An image state above a dielectric film in a pressing field

A film of thickness d = 2 and permittivity 1.5 lies on a substrate of permittivity 4.5, so v = 0.05/z + 0.12Σ (−0.1)ⁿ⁻¹/(z + 2n) over n ≥ 1. In atomic units H = −½ d²/dz² + V on the continuum z > 0, with a hard wall at 0 and V = −v + 0.0002z. Enclose E, the lowest level.

Bounds are rounded outwards (lower ones down, upper ones up), and coefficients so as to raise the parabola. Gaps and percentages come from the printed numbers.

Near 0, v ≈ 0.05/z + 0.05719, and far out v ≈ (7/44)/z − (24/121)/z². Since V ≥ −(7/44)/z, the Coulomb level with no nodes, n = 1, gives E ≥ −(7/44)²/(2·1²) = −49/3872. V is concave in z², so it lies below the parabola −0.01503 + 0.00003811z² that touches at z = 13. Its frequency is ω = √0.00007622, so E ≤ −0.01503 + 1.5ω ≤ −0.00193.

The positive function ψ = z (z + 8.7)^(0.8439) exp(−0.175z) has
  Hψ/ψ = V − 0.0153125 + 0.078/z + 0.2446825/(z + 8.7) + 0.065866395/(z + 8.7)².
Interval arithmetic shows that this exceeds −0.0066 everywhere, so by Barta's theorem E does too.
Some values, each from the unrounded v:
z | z·v | V | parabola | Hψ/ψ
0.3 | 0.0649 | −0.216 | −0.0150 | 0.0565
1 | 0.0878 | −0.0876 | −0.0150 | 0.00105
3 | 0.117 | −0.0385 | −0.0147 | −0.00639
6 | 0.133 | −0.0210 | −0.0137 | −0.00639
8 | 0.139 | −0.0157 | −0.0126 | −0.00640
10 | 0.142 | −0.0122 | −0.0112 | −0.00645
20 | 0.150 | −0.00350 | 2.14e-4 | −0.00630
30 | 0.153 | 9.06e-4 | 0.0193 | −0.00544
60 | 0.156 | 0.00940 | 0.122 | −0.00103

Temple's E ≥ ⟨H⟩ − variance/(ρ − ⟨H⟩) needs a floor ρ under all but one level. Counting nodes in a staircase below V gives ρ = 0.0038. The trial φ = z (1 + 0.14z)exp(−0.19z) has Hφ = z (0.02815 − 0.002527z)exp(−0.19z) + (V + 0.05/z)φ, so ⟨H⟩ ≈ 0.008503 − 0.017000 + 0.002174 = −0.006323, the first term being kinetic, with variance 8.43e-7. Subtracting 8.43e-7/0.0101 gives E ≥ −0.00641.

Lehmann's and Ritz's bounds from z (1 + (α − 0.05)z)exp(−αz), with a geometric sequence of α chosen afresh in each row. The moments (uncertified) are Ritz's, and the variance is that of the mixture with the highest Temple bound. Gaps are relative to the last ⟨v⟩.
functions | first α | ratio | ⟨z⟩ | ⟨v⟩ | variance | lower | upper | gap/⟨v⟩ | seconds, given the α
1 | 0.19 | – | 10.9 | 0.0170 | 8.4e-7 | −0.006407 | −0.006323 | 0.0050 | 0.02
2 | 0.17 | 2 | 11.4 | 0.0167 | 3.2e-7 | −0.006338 | −0.006310 | 0.0017 | 0.01
3 | 0.2 | 1.3 | 11.0 | 0.0169 | 2.6e-8 | −0.0063330 | −0.0063303 | 1.6e-4 | 0.02
5 | 0.2 | 1.3 | 11.0 | 0.0169 | 5.9e-10 | −0.006330574 | −0.006330515 | 3.5e-6 | 0.02
8 | 0.2 | 1.2 | 11.0 | 0.0169 | 3.4e-10 | −0.0063305278 | −0.0063305217 | 3.6e-7 | 0.04

So −0.0063305278 ≤ E ≤ −0.0063305217. Half of the variance comes from z < 1.6 with one function, and from z < 35 with 8. Relative to ⟨v⟩, the earlier lower bounds fall short of the best upper one by 37% (Coulomb) and 1.6% (Barta).

Some low levels:
level | parabola | lower | upper
1 | −0.00193 | −0.006331 | −0.006330
2 | 0.007579 | 0.004060 | 0.004061
3 | 0.012935 | 0.009621 | 0.009623
4 | 0.01721 | 0.013923 | 0.013926